Relaxation rate of a facilitated spin chain with a softened constraint

In equilibrium the sites of an infinite chain independently hold 0 or 1, with probabilities 1/5 and 4/5. Site i is redrawn at rate 1 if at least one of the sets {i − 1, i + 1}, {i − 1, i + 3} and {i + 1, i + 2} holds only 1's, and at rate 1/10 otherwise. Bound the generator's gap Δ.

All bounds are rounded outwards (lower ones down, upper ones up). The percentage width comes from the printed bounds, as does the percentage after “at least”, which is rounded down.

Minus the generator is H = Σhᵢ, where hᵢ = g(1 − average over site i), and the rate g depends on the context, which is written with a dot for that site. Comparison with independent sites gives Δ ≥ 1/10.

On 2 free sites (in parentheses) between fixed ones, the slowest blocks of H are
0(00,01,10,11)000 (and 1 more with this spectrum): [[8,−4,−4,0], [−1,5,0,−4], [−1,0,5,−4], [0,−1,−1,2]]/50, eigenvalues 0, 1/10 (×2), 1/5
0(00,01,10,11)001 (and 2 more with this spectrum): [[8,−4,−4,0], [−1,5,0,−4], [−1,0,41,−40], [0,−1,−10,11]]/50, characteristic polynomial x(10x − 1)(500x² − 600x + 91), eigenvalues 0, 1/10, (30 − √445)/50, (30 + √445)/50
0(00,01,10,11)100 (and 4 more with this spectrum): [[8,−4,−4,0], [−1,41,0,−40], [−1,0,41,−40], [0,−10,−10,20]]/50, characteristic polynomial x(50x − 41)(50x² − 69x + 10), eigenvalues 0, 0.165, 41/50, 1.22
0(00,01,10,11)110 (and 2 more with this spectrum): [[44,−40,−4,0], [−10,50,0,−40], [−1,0,41,−40], [0,−10,−10,20]]/50, characteristic polynomial x(x − 1)(50x² − 105x + 46), eigenvalues 0, (21 − √73)/20, 1, (21 + √73)/20
1(00,01,10,11)010: [[44,−4,−40,0], [−1,41,0,−40], [−10,0,14,−4], [0,−10,−1,11]]/50, eigenvalues 0, 1/10, 1, 11/10

On 3 free sites, the slowest blocks of H are
0(000,001,010,011,100,101,110,111)000: [[12,−4,−4,0,−4,0,0,0], [−1,9,0,−4,0,−4,0,0], [−1,0,9,−4,0,0,−4,0], [0,−1,−1,42,0,0,0,−40], [−1,0,0,0,9,−4,−4,0], [0,−1,0,0,−1,42,0,−40], [0,0,−1,0,−1,0,6,−4], [0,0,0,−10,0,−10,−1,21]]/50, characteristic polynomial x(10x − 1)(5x − 1)(1250x² − 1275x + 187)(12500x³ − 21000x² + 7405x − 687), eigenvalues 0, 1/10, 0.153, 0.178, 1/5, …
0(000,001,010,011,100,101,110,111)010 (and 1 more with this spectrum): [[12,−4,−4,0,−4,0,0,0], [−1,9,0,−4,0,−4,0,0], [−1,0,9,−4,0,0,−4,0], [0,−1,−1,42,0,0,0,−40], [−1,0,0,0,45,−4,−40,0], [0,−1,0,0,−1,42,0,−40], [0,0,−1,0,−10,0,15,−4], [0,0,0,−10,0,−10,−1,21]]/50, eigenvalues 0, 1/10, 0.158, 0.190, 0.273, …

Upper bounds. A test function Σₓe^(ikx)uₓ gives Δ ≤ f/S, its Dirichlet form over its variance, per site. Below, [w] is 1 where the string w occurs and 0 elsewhere. For u = [0000] at k = 0, f sums probability × rate × |change|² over one direction of each move that contributes: 000(1→0)000 4/78125 × 1/50 × 16; 000(1→0)001 16/78125 × 1/50 × 9; 000(1→0)01 16/15625 × 1/50 × 4; 000(1→0)10 16/15625 × 1/50 × 1; 000(1→0)11 64/15625 × 1/5 × 1; 100(1→0)000 16/78125 × 1/50 × 9; 100(1→0)001 64/78125 × 1/50 × 4; 100(1→0)01 64/15625 × 1/50 × 1; 10(1→0)000 16/15625 × 1/50 × 4; 10(1→0)001 64/15625 × 1/50 × 1; 1(1→0)000 16/3125 × 1/50 × 1. S is the Fourier sum of the covariances at all distances, and both come from unrounded values. The best few distinct bounds from each length of string, with k the best multiple of π/2 or π/3 for each u:
u | mean | covariance at distance 0, 1, … | k | S | f | Δ ≤
[0] | 1/5 | 4/25 | 0 | 4/25 | 0.145 | 0.907
[00] | 1/25 | 24/625, 4/625 | 0 | 32/625 | 696/15625 | 87/100
[01] | 4/25 | 84/625, −16/625 | π | 116/625 | 0.187 | 1.01
[000] | 1/125 | 124/15625, 24/15625, 4/15625 | 0 | 36/3125 | 154/15625 | 77/90
[101] | 16/125 | 0.112, −256/15625, 64/15625 | π | 2384/15625 | 10768/78125 | 673/745
[0000] | 1/625 | 0.00160, 0.000317, 24/390625, 4/390625 | 0 | 928/390625 | 2784/1953125 | 3/5
[00000] | 1/3125 | 0.000320, 0.0000639, 0.0000127, 2.46×10⁻⁶, … | 0 | 0.0004788 | 0.0003235 | 0.676
[000000] | 1/15625 | 0.0000640, 0.0000128, 2.56×10⁻⁶, 5.08×10⁻⁷, … | 0 | 0.0000959 | 0.0000724 | 0.755
Optimizing u on 2, 3, 7, 9 sites (2, 4, 64, 256 parameters, 0.6 s) gives Δ ≤ 0.800, 0.712, 0.4830, 0.4818 at k = 0.

Lower bounds. Let εₘ be the least nonzero level of m consecutive terms with the worst fixed boundary. Terms more than 3 apart commute, so their products are ≥ 0, and ‖h‖ ≤ 1. Squaring the block and adding its translates, as Knabe did, then gives Δ ≥ (mεₘ − 3²)/(m − 3), which no length below makes positive. More flexibly, a semidefinite program makes Σᵢⱼhᵢhⱼ/(m − |i − j|) − γΣhᵢ/m + Y⊗1 − 1⊗Y ≥ 0 on the block, where Y acts on the excited states of m − 1 terms, within each class of strings that they connect. Over all translates Y cancels and only distant products are missing, so H² ≥ γH and Δ ≥ γ.
m | largest matrix | εₘ ≥ | that boundary | unknowns in Y | γ | seconds
4 | 16 | 1/10 | 0…000 | 448 | 0.363 | 0.2
5 | 32 | 1/10 | 0…000 | 1920 | 0.430 | 3
6 | 64 | 1/10 | 0…000 | 7936 | 0.4739 | 80
7 | 128 | 0.099999 | 0…000 | – | not run | 0.1
8 | 256 | 0.099999 | 0…000 | – | not run | 0.6

What mattered at m = 5. Each version of that inequality is limited by a worst block state (uncertified), whose products at distance 0, 1, … add up to about the best γ, in units of its energy. With Y = 0 it has ≈0, ≈0, ≈0, ≈0, 100% of its energy on successive terms (averaged over degenerate states), whereas Y forces equal shares.
version | % of its energy in the leading contexts | products by distance | γ
Y = 0 | 1·000: 40, 1·010: 40, 0·000: 10, 0·010: 10 | 0.1000, ≈0, ≈0, ≈0, ≈0 | 0.0999
no products beyond distance 3 | 0·000: 24, 0·100: 22, 1·000: 13, 0·010: 12, the rest: 29 | 0.188, 0.029, 0.055, 0.095 | 0.367
full | 0·000: 19, 0·100: 16, 1·000: 12, 0·010: 11, the rest: 42 | 0.301, −0.013, 0.036, 0.058, 0.049 | 0.430

So 0.4739 ≤ Δ ≤ 0.4818, a width of 1.6% of the upper bound. The level ε₈ ≤ 0.100001, with ≈0, ≈0, ≈0, ≈0, ≈0, ≈0, ≈0, 100% of its energy on successive terms (averaged over its degenerate states), lies at least 78% below Δ: the ends put it inside the bulk gap.